Heisenberg triangular-lattice fragment of five spins with a staggered mode

With Pauli matrices X, Y, Z, and no cut-off on the quanta, whose energy is the unit,
H = h + a†a + gV(a + a†), g = 0.3,
h = X₁X₂ + Y₁Y₂ + Z₁Z₂ + X₂X₃ + Y₂Y₃ + Z₂Z₃ + X₃X₄ + Y₃Y₄ + Z₃Z₄ + X₃X₅ + Y₃Y₅ + Z₃Z₅ + X₄X₅ + Y₄Y₅ + Z₄Z₅,
V = Z₁ − Z₂ + Z₃ − Z₄ − Z₅.
Enclose the lowest energy E.

Bounds, which may include a small safety margin, are rounded outwards (lower ones down, upper ones up). Gaps come from the printed numbers.

h has the lowest level −7.000. With |A|² = A†A, dropping |a + gV|² leaves h − 0.09V² ≥ −7.751, where
V² = 5 − 2(Z₁Z₂ − Z₁Z₃ + Z₁Z₄ + Z₁Z₅ + Z₂Z₃ − Z₂Z₄ − Z₂Z₅ + Z₃Z₄ + Z₃Z₅ − Z₄Z₅).
The bound ignores the commutators
C = [h, V] = 4i(X₁Y₂ − Y₁X₂ − X₂Y₃ + Y₂X₃ + X₃Y₄ − Y₃X₄ + X₃Y₅ − Y₃X₅),
D = [V, C] = −16(X₁X₂ + Y₁Y₂ + X₂X₃ + Y₂Y₃ + X₃X₄ + Y₃Y₄ + X₃X₅ + Y₃Y₅),
C†C = 128 − 32(Z₁Z₂ − X₁X₃ − Y₁Y₃ + Z₂Z₃ − X₂X₄ − Y₂Y₄ − X₂X₅ − Y₂Y₅ + Z₃Z₄ + Z₃Z₅ − X₄X₅ − Y₄Y₅) + 32(X₁Y₂X₃Y₄ − X₁Y₂Y₃X₄ − Y₁X₂X₃Y₄ + Y₁X₂Y₃X₄ + X₁Y₂X₃Y₅ − X₁Y₂Y₃X₅ − Y₁X₂X₃Y₅ + Y₁X₂Y₃X₅).

Eigenstates have ⟨[H, Va]⟩ = ⟨(C − V)a − gV²⟩ = 0. Adding cg times this and its adjoint turns the square into |a + g(1 − c)V − gcC|², and leaves h − g²[(1 + c²)V² − c(1 − c)D + c²C†C]. Its lowest level, a lower bound on E for any c, is at least −7.591 at c = 0.03, −7.513 at 0.05, −7.422 at 0.1, −7.486 at 0.15 and −7.724 at 0.2 (near the best of eleven values tried, 10 ms in all). For c = 0.1 the operator is
h − 0.0909V² + 0.0081D − 0.0009C†C = −0.5697 + 0.8704(X₁X₂ + Y₁Y₂ + X₂X₃ + Y₂Y₃ + X₃X₄ + Y₃Y₄ + X₃X₅ + Y₃Y₅) + 1.2106(Z₁Z₂ + Z₂Z₃ + Z₃Z₄ + Z₃Z₅) − 0.0288(X₁X₃ + Y₁Y₃ + X₂X₄ + Y₂Y₄ + X₂X₅ + Y₂Y₅) − 0.1818(Z₁Z₃ − Z₁Z₄ − Z₁Z₅ + Z₂Z₄ + Z₂Z₅) + 0.9712(X₄X₅ + Y₄Y₅) + 0.8182Z₄Z₅ − 0.0288(X₁Y₂X₃Y₄ − X₁Y₂Y₃X₄ − Y₁X₂X₃Y₄ + Y₁X₂Y₃X₄ + X₁Y₂X₃Y₅ − X₁Y₂Y₃X₅ − Y₁X₂X₃Y₅ + Y₁X₂Y₃X₅).

The adiabatic bound works with the coordinate q = (a + a†)/2 instead. The zero-point energy of an oscillator of frequency κ gives a†a ≥ (1 − κ²)q² − (1 − κ)/2, and what is left can be minimized at each q. The lowest level of h + 0.6qV is concave in q, so it lies above its chords, and its slope is at most 3 in size. At q = 0, ±0.25, …, ±1.75 it is at least −7.001, −7.263, −7.55, −7.858, −8.237, −8.814, −9.418, −10.042. With κ = 0.25 the worst piece is −5.794 − 2.416q + 0.9375q² − 0.375, at q ≈ 1.289, so E ≥ −7.726. A finer and wider grid gives −7.725 at κ = 0.25, and a coherent state at q = 0.625 gives E ≤ −7.310.

Ritz gives −7.252 with 1 quantum, −7.324 with 2 and −7.34611 with 4. From below, E ≥ x if every 32×32 pivot Fₙ = h + n − x − (n + 1)g²VFₙ₊₁⁻¹V is positive, where a completed square shows Fₙ ≥ n/2 for large n. With that and Ritz at 22 quanta, E is in [−7.3466948, −7.3466947] (60 ms). Relative to the shift from h's level (≈ 0.347) the gaps are 117% (square), 22% (commutator) and 109% (adiabatic).

uncertified means | h | V² | D | C†C
lowest level at c = 0 | −6.24 | 16.77 | 69.07 | 216.21
at c = 0.1 | −6.10 | 18.02 | 64.38 | 222.44
Ritz state, with ⟨a†a⟩ ≈ 0.37 | −6.91 | 7.02 | 38.56 | 128.00

As g varies, with the lower bounds on the left:
g | square | commutator (c) | adiabatic (κ) | E | coherent state
0.075 | −7.036 | −7.022 (0.1) | −7.134 (0.88) | [−7.019, −7.018] | −7.015
0.15 | −7.144 | −7.089 (0.1) | −7.287 (0.7) | [−7.077, −7.076] | −7.065
0.225 | −7.327 | −7.207 (0.1) | −7.466 (0.55) | [−7.182, −7.181] | −7.158
0.3 | −7.751 | −7.422 (0.1) | −7.725 (0.25) | [−7.347, −7.346] | −7.310
0.45 | −9.856 | −9.491 (0.05) | −9.840 (0.05) | [−9.383, −9.382] | −9.352
0.6 | −13.264 | −12.915 (0.05) | −13.357 (0.05) | [−12.875, −12.874] | −12.860